Beyond T2 with three-electron density matrices: thiozone (S₃) with S–S at 3.9 Å, (8e, 7o)

The model geometry is C2v, with these bond lengths in Å: S1–S2, S2–S3 1.93. Angle: S1–S2–S3 118°. From there S1–S2 and S2–S3 are set to 3.9 Å, the pieces moving rigidly. H is the Coulomb Hamiltonian of 8 electrons in the 7 natural orbitals of a ¹A₁ CASSCF/cc-pVDZ solution, with 20 inner orbitals (9 a₁, 2 a₂, 3 b₁, 6 b₂) kept full. This finite model is defined by its integrals in double precision, and its lower bounds say nothing about the continuum.

Orbitals (C2v labels; main atomic weights):
1 (b₁): π*(S–S); S2 3p 82%, S1/S3 3p 18%
2 (b₂): σ(S–S); S2 3p 50%, S1/S3 3p 50%
3 (a₁): σ(S–S); S1/S3 3p 50%, S2 3p 50%
4 (a₁), 5 (b₂): nonbonding; S1/S3 3p 100%
6 (a₁): σ*(S–S); S2 3p 50%, S1/S3 3p 50%
7 (b₂): σ*(S–S); S1/S3 3p 50%, S2 3p 50%

The determinant Φ with occupations |2220200⟩ lies at −1191.9681 hartree. E is H's lowest singlet eigenvalue, in millihartree (mEh) from there, and −E will be called the correlation energy. How much of the gap that the two-electron conditions leave do the four three-electron conditions close, and which of them matter?

Energy bounds are rounded outwards (lower ones down, upper ones up). The gaps and percentages that follow come from the printed numbers.

⟨H⟩ is linear in the one- and two-electron density matrices (the moments), so its minimum under conditions that every state obeys is a lower bound, here certified in interval arithmetic. The minimizing moments are called the optimum. With annihilators a, occupations n = a†a and their total N, ⟨B†B⟩ ≥ 0 for any linear combination B of monomials aa (D), a†a† (Q) or a†a (G). For aaa (T1) or a†aa (T2), the three-electron terms cancel in ⟨B†B + BB†⟩ ≥ 0. The moments are spin-invariant, and obey the sum rules ⟨X(N − 8)⟩ = ⟨XS_z⟩ = 0 for X = 1 or a†a.

Full CI (149 ¹A₁ functions) gives a state Ψ with the leading weights |2121110⟩ 0.067, |2211101⟩ 0.066, |2220200⟩ 0.066, |2222000⟩ 0.066, |2112011⟩ 0.058, |2110211⟩ 0.058. With such a weight, Φ may lie well above the Hartree–Fock determinant, which would make relative gaps look smaller. Ψ proves E ≤ −510.1024 and is numerically exact, so a lower bound's gap to that is its own slack. With two-electron moments alone:
conditions | E ≥ | gap | gap over −E | seconds
DQG | −511.991 | 1.8886 | 0.37% | 0.1
DQG+T1 | −510.1959 | 0.0935 | 0.018% | 0.3
DQG+T1+T2 | −510.1413 | 0.0389 | 0.0076% | 1.1

T1 and T2 each ask only that a sum of two squares be positive. With three-electron moments as further unknowns, each square can be held positive alone: ⟨B†B⟩ ≥ 0 for B of type aaa (D3) and a†a†a† (Q3), which add up to T1, and a†aa (E3) and a†a†a (F3), which add up to T2. The sum rules, now also with X = a†a†aa, tie the 56 electron triples to the 28 pairs. The unknowns grow from 239 to 2,239, and the new conditions are matrices of these sizes, by spatial symmetry.
operators | a₁ | a₂ | b₁ | b₂
D3, Q3, spin 1/2 | 38 | 18 | 18 | 38
D3, Q3, spin 3/2 | 10 | 9 | 6 | 10
E3, F3, spin 1/2 | 117 | 54 | 55 | 117
E3, F3, spin 3/2 | 48 | 27 | 24 | 48

Each line below adds some of them to DQG+T1+T2. An eigenvalue is the least value of a condition's mean square over B with coefficients of norm 1, and the last column has those below −10⁻⁵ of the conditions left out, at the optimum found. That optimum is uncertified. Its three-electron moments do not enter ⟨H⟩ and need not be unique, so one violated inequality can sometimes be mended at no cost, even where the whole condition cannot.
added | E ≥ | gap over −E | share of the DQG+T1+T2 gap closed | seconds | eigenvalues
D3 and Q3 | −510.1130 | 0.0021% | 73% | 11 | E3 −0.020, F3 −0.019
E3 | −510.1067 | 0.00084% | 89% | 13 | Q3 −0.00050, F3 −0.00079
F3 | −510.1031 | 0.00014% | 98% | 13 | –
E3 and F3 | −510.1030 | 0.00012% | 98% | 17 | –
all four | −510.1027 | 0.000059% | 99.2% | 17 | –

With D3 and Q3, the optimum violates E3, for example on orbitals 1 [π*(S–S)] and 7 [σ*(S–S)]. For B = a†₁↓a₇↓a₁↑, B†B = n₁↑(1−n₁↓)n₇↓ = n₁↑n₇↓ − n₁↑n₁↓n₇↓ has the rounded mean 0.00000 in Ψ, but −0.00002 in that optimum. T2 lets this pass, because the optimum's ⟨BB†⟩ is about 0.000059, which makes up for it. Imposing this inequality alone gives E ≥ −510.1128, closing 1.9% of the gap of that rung.

The optima can be compared with Ψ. In this selection, n with no arrow counts both spins, and S is an orbital's spin.
rounded mean of | Ψ | all four | DQG+T1+T2 | DQG
n₁ | 2.000 | 2.000 | 2.000 | 1.998
n₂ | 1.120 | 1.120 | 1.121 | 1.189
n₃ | 1.078 | 1.078 | 1.081 | 1.150
n₄, n₅ | 1.000 | 1.000 | 1.000 | 1.000
n₆ | 0.923 | 0.923 | 0.920 | 0.851
n₇ | 0.879 | 0.879 | 0.879 | 0.813
a†₅↑a†₅↓a₄↓a₄↑ | −0.239 | −0.239 | −0.240 | −0.460
a†₆↑a†₆↓a₃↓a₃↑ | −0.196 | −0.196 | −0.198 | −0.337
a†₇↑a†₇↓a₂↓a₂↑ | −0.194 | −0.194 | −0.195 | −0.352
S₄·S₆ | −0.120 | −0.120 | −0.119 | −0.012
S₂·S₅ | −0.119 | −0.119 | −0.119 | 0.007

So −510.1027 ≤ E ≤ −510.1024. The three-electron conditions close the gap to 0.0003 mEh, for 15 times the run time.